Temple and Schur bounds for V₆ as a centred wheel with 5 spokes

All 6 sites are V⁴⁺ (s = 1/2). H = Σ J Sᵢ·Sⱼ over 10 bonds (model values, cm⁻¹):
J = 250 on 2–6
J = 230 on 4–6
J = 200 on 1–6, 3–6, 5–6
J = 45 on 1–5
J = 40 on 1–2, 2–3, 3–4, 4–5
Bound E(S), the lowest energy of total spin S, and find the ground state's spin.

Bounds are rounded outwards (lower ones down, upper ones up), and the squared elements w and the terms of Schur's sum are rounded up. Errors and differences come from the printed numbers.

With S(…) summing spins, H is H₀ = 45 S₁·S₅ + 40 S(1,3,5)·S(2,4) + 200 S(1…5)·S₆ plus V = −40 S₁·S₄ − 40 S₂·S₅ + 50 S₂·S₆ + 30 S₄·S₆. If S(1,5), S(1,3,5), S(2,4) and S(1…5) have spins a, b, c and d, H₀ has Kambe's levels ε = 22.5 a(a+1) − 20 b(b+1) − 20 c(c+1) − 80 d(d+1) + 100 S(S+1) − 108.75. Piece by piece,
  30 S₆·S(2,4) ≥ −30×(1/2)×(1 + 1) = −30
  −40 S₁·S₄ ≥ −40×(1/2)×(1/2) = −10
  −40 S₂·S₅ ≥ −40×(1/2)×(1/2) = −10
  20 S₂·S₆ ≥ −20×(1/2)×(1/2 + 1) = −15
Pairs in several pieces get their full J: 30 + 20 = 50 on 2–6. So V ≥ −30 − 10 − 10 − 15 = −65.

By Weyl, a sector's nth level is at least its nth ε − 65; ρ is this bound for n = 2. Its first Kambe state has ⟨H⟩ = η ≥ E, where each bond of V adds J × projection factors × the dot product of the groups it joins. V's squared elements w to other states follow from 6j symbols, and only nonzero ones are listed. Temple gives E ≥ η − Σw/(ρ − η) if η < ρ. The Schur complement gives E ≥ L if L < ρ and Σ w/(ε − 65 − L) ≤ η − L.

S = 2, 5 multiplets: (a, b, c, d) = (1, 3/2, 1, 5/2) at ε = −278.75, (1, 3/2, 1, 3/2) at 121.25, (0, 1/2, 1, 3/2) at 136.25, (1, 3/2, 0, 3/2) at 161.25, …
  η = −278.75 − 40×(1/3)×(1/2)×(3/2) − 40×(1/2)×(1/3)×(3/2) + 50×(1/5)×(−7/4) + 30×(1/5)×(−7/4) = −326.75, and ρ = 56.25.
  To (1, 3/2, 1, 3/2) at 121.25: w = (50 + 30)²×9/100 = 576
  To (1, 3/2, 0, 3/2) at 161.25: w = (50 − 30)²×3/20 = 60
  Temple: E ≥ −326.75 − 636/383 ≥ −328.42.
  Schur: L = −328.39 works, as 576/384.64 + 60/424.64 ≤ 1.498 + 0.142 = 1.64 ≤ 1.64.

S = 1, 9 multiplets: (a, b, c, d) = (1, 3/2, 1, 3/2) at ε = −278.75, (0, 1/2, 1, 3/2) at −263.75, (1, 3/2, 0, 3/2) at −238.75, (1, 1/2, 1, 3/2) at −218.75, …
  η = −278.75 − 40×(1/3)×(1/2)×(−1) − 40×(1/2)×(1/3)×(−1) + 50×(2/15)×(−5/4) + 30×(2/15)×(−5/4) = −278.75, and ρ = −328.75.
  To (1, 3/2, 0, 3/2) at −238.75: w = (−40 + 40 + 50 − 30)²×5/48 < 41.67
  To (1, 1/2, 1, 3/2) at −218.75: w = (−40 − 40)²×5/144 < 222.3
  To (1, 3/2, 1, 1/2) at −38.75: w = (50 + 30)²×5/36 < 888.9
  Temple fails, as η ≥ ρ.
  Schur: L = −328.76 works, as 41.67/25.01 + 222.3/45.01 + 888.9/225.01 ≤ 1.667 + 4.939 + 3.951 = 10.557 ≤ 50.01. Only L < ρ stops L from rising, although V doesn't couple the first state to the second.

S = 0, 5 multiplets: (a, b, c, d) = (1, 3/2, 1, 1/2) at ε = −238.75, (0, 1/2, 1, 1/2) at −223.75, (0, 1/2, 0, 1/2) at −183.75, (1, 1/2, 1, 1/2) at −178.75, …
  η = −238.75 − 40×(1/3)×(1/2)×(−5/2) − 40×(1/2)×(1/3)×(−5/2) + 50×(−1/3)×(−3/4) + 30×(−1/3)×(−3/4) = −2225/12, between −185.417 and −185.416, and ρ = −288.75.
  To (0, 1/2, 0, 1/2) at −183.75: w = (−40 − 40)²×1/8 = 800
  To (1, 1/2, 1, 1/2) at −178.75: w = (−40 − 40)²×1/72 < 88.89
  Temple fails, as η ≥ ρ.
  Schur: L = −288.76 works, as 800/40.01 + 88.89/45.01 ≤ 19.996 + 1.975 = 21.971 ≤ 103.343. Only L < ρ stops L from rising, although V doesn't couple the first state to the second.

Diagonalization certifies −328.10404 ≤ E(2) ≤ −328.10403. Errors from that upper end, relative to η − E ≈ −326.75 + 328.10403 = 1.35403, with Schur and Ritz keeping the lowest Kambe states exactly:
  Weyl: ≥ −343.75 (1156%)
  Temple: ≥ −328.42 (23%)
  1 state: ≥ −328.39 (21%), ≤ −326.75 (100%)
  2 states: ≥ −328.124 (1.5%), ≤ −327.97 (9.9%)
  3 states: ≥ −328.124 (1.5%), ≤ −327.97 (9.9%)
  4 states: ≥ −328.10422 (0.014%), ≤ −328.1029 (0.083%)
Second-order perturbation theory, −326.75 − 576/400 − 60/440 ≈ −328.33, is too low by 17% of η − E.

For other spins Weyl gives E(3) ≥ 256.25 from (1, 3/2, 1, 5/2). That leaves S = 1 and 2 open. With every sector diagonalized, E(2) ≤ −328.10403 and any other spin has E ≥ −304.875, so 2 is lowest, by at least 23.22903 cm⁻¹.